A gap by homotopy, when a simple bound is too crude: 8 electrons in 7 orbitals of CoHO

CoHO, linear at the metal. It lies along z. Bond lengths in Å: Co–H 1.55. We keep 8 electrons in 7 localized ROHF/def2-SVP orbitals of the quintet, and freeze the other 28. Filled in the mean field: 1 = s(O), 2 = σ(Co–H). Half filled: 3 = dx²−y²(Co), 4 = p(O), 5 = dπ(Co), 6 = d(Co). Empty: 7 = σ*(Co–H).
H = Σ h_pq E_pq + ½ Σ (pq|rs) (E_pq E_rs − δ_qr E_ps), where E_pq = a†_p↑ a_q↑ + a†_p↓ a_q↓. It is defined by these rounded integrals, in millihartree, with h_pq = h_qp and (pq|rs) = (qp|rs) = (rs|pq). Any others are small, and are set to zero.
h11 = −4086, h22 = −2609, h33 = −4126, h44 = −3285, h55 = −4197, h66 = −4013, h77 = −2330, h12 = −104, h16 = −90, h17 = 132, h26 = −241, h27 = −88, h67 = −399
(11|11) = 771, (11|22) = 190, (11|33) = 344, (11|44) = 719, (11|55) = 372, (11|66) = 361, (11|77) = 308, (22|22) = 530, (22|33) = 352, (22|44) = 188, (22|55) = 363, (22|66) = 352, (22|77) = 337, (33|33) = 984, (33|44) = 337, (33|55) = 897, (33|66) = 840, (33|77) = 382, (44|44) = 737, (44|55) = 358, (44|66) = 349, (44|77) = 294, (55|55) = 962, (55|66) = 844, (55|77) = 383, (66|66) = 853, (66|77) = 377, (77|77) = 304
(12|12) = 2, (14|14) = 138, (15|15) = 6, (16|16) = 7, (17|17) = 28, (23|23) = 2, (24|24) = 1, (25|25) = 6, (26|26) = 10, (27|27) = 67, (34|34) = 2, (35|35) = 38, (36|36) = 37, (37|37) = 8, (45|45) = 3, (46|46) = 4, (47|47) = 9, (56|56) = 31, (57|57) = 5, (67|67) = 41
(11|12) = 17, (11|16) = −24, (11|17) = −98, (11|26) = 14, (11|27) = 27, (11|67) = 39, (22|12) = −16, (22|16) = 11, (22|17) = 13, (22|26) = 20, (22|27) = −104, (22|67) = 21, (33|12) = 8, (33|16) = 37, (33|17) = 12, (33|26) = 56, (33|27) = 44, (33|67) = 129, (44|12) = 16, (44|16) = −20, (44|17) = −84, (44|26) = 13, (44|27) = 26, (44|67) = 36, (55|12) = 9, (55|16) = 38, (55|17) = 8, (55|26) = 62, (55|27) = 39, (55|67) = 138, (66|12) = 9, (66|16) = 39, (66|17) = 9, (66|26) = 61, (66|27) = 39, (66|67) = 136, (77|12) = −2, (77|16) = 3, (77|17) = −8, (77|26) = 15, (77|27) = −30, (77|67) = 28
(12|17) = −1, (12|26) = 1, (12|27) = 8, (12|67) = 2, (13|36) = 2, (13|37) = 1, (14|24) = 4, (14|35) = −3, (14|46) = −12, (14|47) = −18, (15|25) = 1, (15|56) = 3, (15|57) = 1, (16|17) = 9, (16|26) = 5, (16|27) = 1, (16|67) = 10, (17|26) = 1, (17|27) = −5, (17|67) = −2, (23|36) = 2, (23|37) = 3, (24|35) = 1, (24|47) = 1, (25|34) = 1, (25|56) = 4, (25|57) = 4, (26|67) = 18, (27|67) = 5, (34|56) = 3, (35|46) = 1, (36|37) = 9, (36|45) = −4, (37|45) = −1, (46|47) = 1, (56|57) = 7

The aim is a proved window on the lowest quintet level of one symmetry, starting from an operator below H whose levels can be written down. The exact low levels and their states were computed first, by diagonalization. No proof relies on them, but they were used to pose the problem, and help to choose the symmetry, where to start, which bounds to try or keep and when to stop. A ket such as |2uuduuu⟩ is the normalized, spin-adapted configuration with those occupations n1, n2, …, where u and d are single electrons that raise and lower the running spin by ½ (Condon–Shortley phases, creators in orbital order). Numbers are shown rounded, so 0.00 need not be exactly zero, and bounds are rounded outwards. Any number whose inputs aren't all shown comes from unrounded values, and a list of the lowest or largest may stop within a tie.

Setting up
Every term of H conserves the parity of n3 + n4 and of n3 + n5. E₁ ≤ E₂ ≤ … are the levels of H on the 35 quintet configurations of 8 electrons with n3 + n4 even and n3 + n5 even.
Measure energies from ⟨22uuuu0|H|22uuuu0⟩ = −17512. The mean field of |22uuuu0⟩, F_pq = h_pq + Σ_r n_r [(pq|rr) − ½(pr|rq)], has F11 = −1216.5, F22 = −455.5, F33 = −208.5, F44 = −202, F55 = −195, F66 = −180.5, F77 = 269.5, F12 = −66, F16 = −15, F26 = −34.5 and F67 = 74.5, with the rest at most 2 in size.
The lowest diagonal energies:
  |22uuuu0⟩ at 0, |2uuuu20⟩ at 386, |2uuduuu⟩ at 390, |2uduuuu⟩ at 435.5, |2uuuduu⟩ at 448

A trial state for E₁
Let ψ be the normalized lowest state in a trial space of selected configurations, with the mean μ (an upper bound), the residual r = (H − μ)ψ and the variance σ² = |r|². Select |22uuuu0⟩. Then μ = 0.0 and σ² = 6580. Adding a configuration f, with residual r and Δ = H_ff − μ, should lower μ by the second-order gain √(Δ²/4 + r²) − Δ/2 ≈ r²/Δ. Each addition cancels its share of σ², but brings new residuals.
Candidates to add:
  |2uuuuud⟩: r = 12, Δ = 503, gain 0.29, share 2%
  |2uuuudu⟩: r = −17.7, Δ = 487, gain 0.64, share 5%
  |2uduuuu⟩: r = −12.7, Δ = 435.5, gain 0.37, share 2%
  |20uuuu2⟩ (σ² → σ*²): r = 67, Δ = 1070, gain 4.2, share 68%
  |02uuuu2⟩ (s(O)² → σ*²): r = 28, Δ = 2871, gain 0.27, share 12%
Add |2uuuudu⟩, |2uduuuu⟩ and |20uuuu2⟩, the best three of these for μ. Then μ = −5.6 and σ² = 1760. Choosing by share gives μ = −5.2, σ² = 1200. If the first level is E and the second is at least β > μ, then ⟨(H − E)(H − β)⟩ ≥ 0 gives Temple's bound E ≥ μ − σ²/(β − μ), whose last term is the loss.

Dropping every square
For any occupations ν, put ρ_pp = n_p − ν_p and, for p < q, ρ_pq = E_pq + E_qp. With a and b running over these pairs, H = c + Σ u_a ρ_a + W, where W = ½ Σ (a|b) ρ_a ρ_b and u_pq = h_pq + Σ_r [ν_r (pq|rr) − ½(pr|rq)]. Any part of W with a positive definite matrix is a sum of squares and can be dropped, as in Onsager's argument.
Take ν from |22uuuu0⟩, so that u_pq = F_pq + ½ Σ_r (ν_r − 1)(pr|rq):
  u11 = −1216.5 + ½(771 + 2 − 28) = −844
  u22 = −455.5 + ½(2 + 530 − 67) = −223
  u33 = −208.5 + ½(2 − 8) = −211.5
  u44 = −202 + ½(138 + 1 − 9) = −137
  u55 = −195 + ½(6 + 6 − 5) = −191.5
  u66 = −180.5 + ½(7 + 10 − 41) = −192.5
  u77 = 269.5 + ½(28 + 67 − 304) = 165
  u17 = 0 + ½(−98 + 8 + 8) = −41
  u27 = −2 + ½(−1 − 104 + 30) = −39.5
  u12 = −63, u16 = −25.5, u26 = −27, u67 = 65
There W has the mean ½ Σ (pq|pq)⟨ρ_pq²⟩ = ½·138 + ½·6 + ½·7 + 28 + ½·2 + ½ + ½·6 + ½·10 + 67 + ½·8 + ½·9 + ½·5 + ½·41 = 211.5, so c = −211.5. The rounded matrix (a|b) is positive definite, by an exact check, once 0.5 is added to each (pq|pq) with p < q. As ρ_pq² ≤ 4, this shows that W ≥ −½·0.5·4·21 = −21. That leaves the one-electron operator 2634 + Σ u_pq E_pq. Rotating the orbitals within each symmetry to diagonalize u turns its diagonal into −853.3, −231.5, −211.5, −137.0, −191.5, −192.3 and 182.6. The lowest fillings in this sector:
  2211110, one quintet: 2634 − 2·853.3 − 2·231.47 − 211.5 − 137.0 − 191.5 − 192.3 = −267.8
  2111120, one quintet: −267.8 + 231.47 − 192.34 = −228.7
  2211101, one quintet: −267.8 + 192.3 + 182.6 = 107.1
  2111111, five quintets: −267.81 + 231.47 + 182.58 = 146.2
  2011121, one quintet: −267.8 + 2·231.47 − 192.3 + 182.6 = 185.4
So E₁ ≥ −268, E₂ ≥ −229, E₃ ≥ 107 and E₄ ≥ 146. With β = −229, which isn't above μ, there's no bound yet.

Putting the squares back gradually
Call that one-electron operator B. As V = H − B ≥ 0, every level of H(s) = B + sV rises with s. So start from a level of B that is high enough, and raise s, so that the level below rises towards it. A lower bound on that level there holds for all larger s, which leaves one level fewer to follow (Goerisch's and Plum's homotopy).
The eigenvalues θ₁ ≤ θ₂ ≤ … of H in a trial space of selected configurations (Ritz values) bound the levels from above. Their unit vectors φ_k, with the largest coefficient positive, have residuals r_k = (H − θ_k)φ_k outside that space. Lehmann's bound is Temple's for m states at once. If level m + 1 is at least β > θ_m, then levels 1 to m are at least the eigenvalues, in order, of the matrix L_kl = θ_k δ_kl − r_k·r_l/√((β − θ_k)(β − θ_l)). For every s, select the 30 configurations with at most two electrons moved from |22uuuu0⟩. Each bound is L's top eigenvalue. At each stage, scan all the remaining s up to 1, in steps of 0.02, and take the one with the highest bound plus 15s, which favours long steps. The rows show that s, up to two others near it and the one nearest the estimate. The homotopy was run from each of B's levels 3 to 8. The run below was picked, among those of at most four stages that raise s at least twice, for a wide gap at a low cost.
At s = 0, θ₃ = 107 belongs to 0.70|22uuu0u⟩ − 0.49|2uuuudu⟩ + …, in which ⟨V⟩ = 366. So it should reach β = 146 near s = 39/366 = 0.11. From the scan:
  s = 0.08: θ₃ = 135.2, L33 = 135.2 − 57.6/10.8 = 129.9, level 3 ≥ 129
  s = 0.1: θ₃ = 141.9, L33 = 141.9 − 47.9/4.10 = 130.2, level 3 ≥ 130
  s = 0.14: θ₃ = 155.0, too far
Take s = 0.1, so E₃ ≥ 130.
At s = 0.1, θ₂ = −177 belongs to 0.90|2uuuu20⟩ − 0.30|22uuuu0⟩ + …, in which ⟨V⟩ = 525. So it should reach β = 130 near s = 0.1 + 307/525 = 0.685. From the scan:
  s = 0.56: θ₂ = 52.1, L22 = 52.1 − 350/77.9 = 47.6, level 2 ≥ 47
  s = 0.66: θ₂ = 97.0, L22 = 97.05 − 487/32.95 = 82.3, level 2 ≥ 82
  s = 0.68: θ₂ = 105.8, L22 = 105.8 − 515/24.2 = 84.5, level 2 ≥ 84
Take s = 0.68, so E₂ ≥ 84.

Closing the window on E₁
With β = 84, E₁ ≥ −5.6 − 1760/89.6 = −25.3. From here, aim for a window of at most 1 on E₁.

Improving the trial state for E₁
The largest |r| are 28 on |02uuuu2⟩, 17 on |u2uduuu⟩ and 12 on |uduuuu2⟩. Totals above each cut:
  above 10: three configurations, gain 0.58, share 68%
  above 5: 10 configurations, gain 1.3, share 96%
  above 2: 14 configurations, gain 1.4, share 99.5%
  above 0.5: 20 configurations, gain 1.4, share 99.97%
This step's goal is to bring the window on E₁ below 0.92. Of the cuts on |r| that were tried (20, 10, 5 and 2), take the highest that meets the goal. Add all above 5, and then any whose new residuals are above it, which takes the trial space from four to 15 configurations. Then μ = −7.13 and σ² = 56.4. So E₁ ≥ −7.13 − 56.4/91.1 = −7.75.

Result
So E₁ lies in [−7.75, −7.13], a window of 0.62. Diagonalization gives E₁ = −7.188 and E₂ = 235 (computed).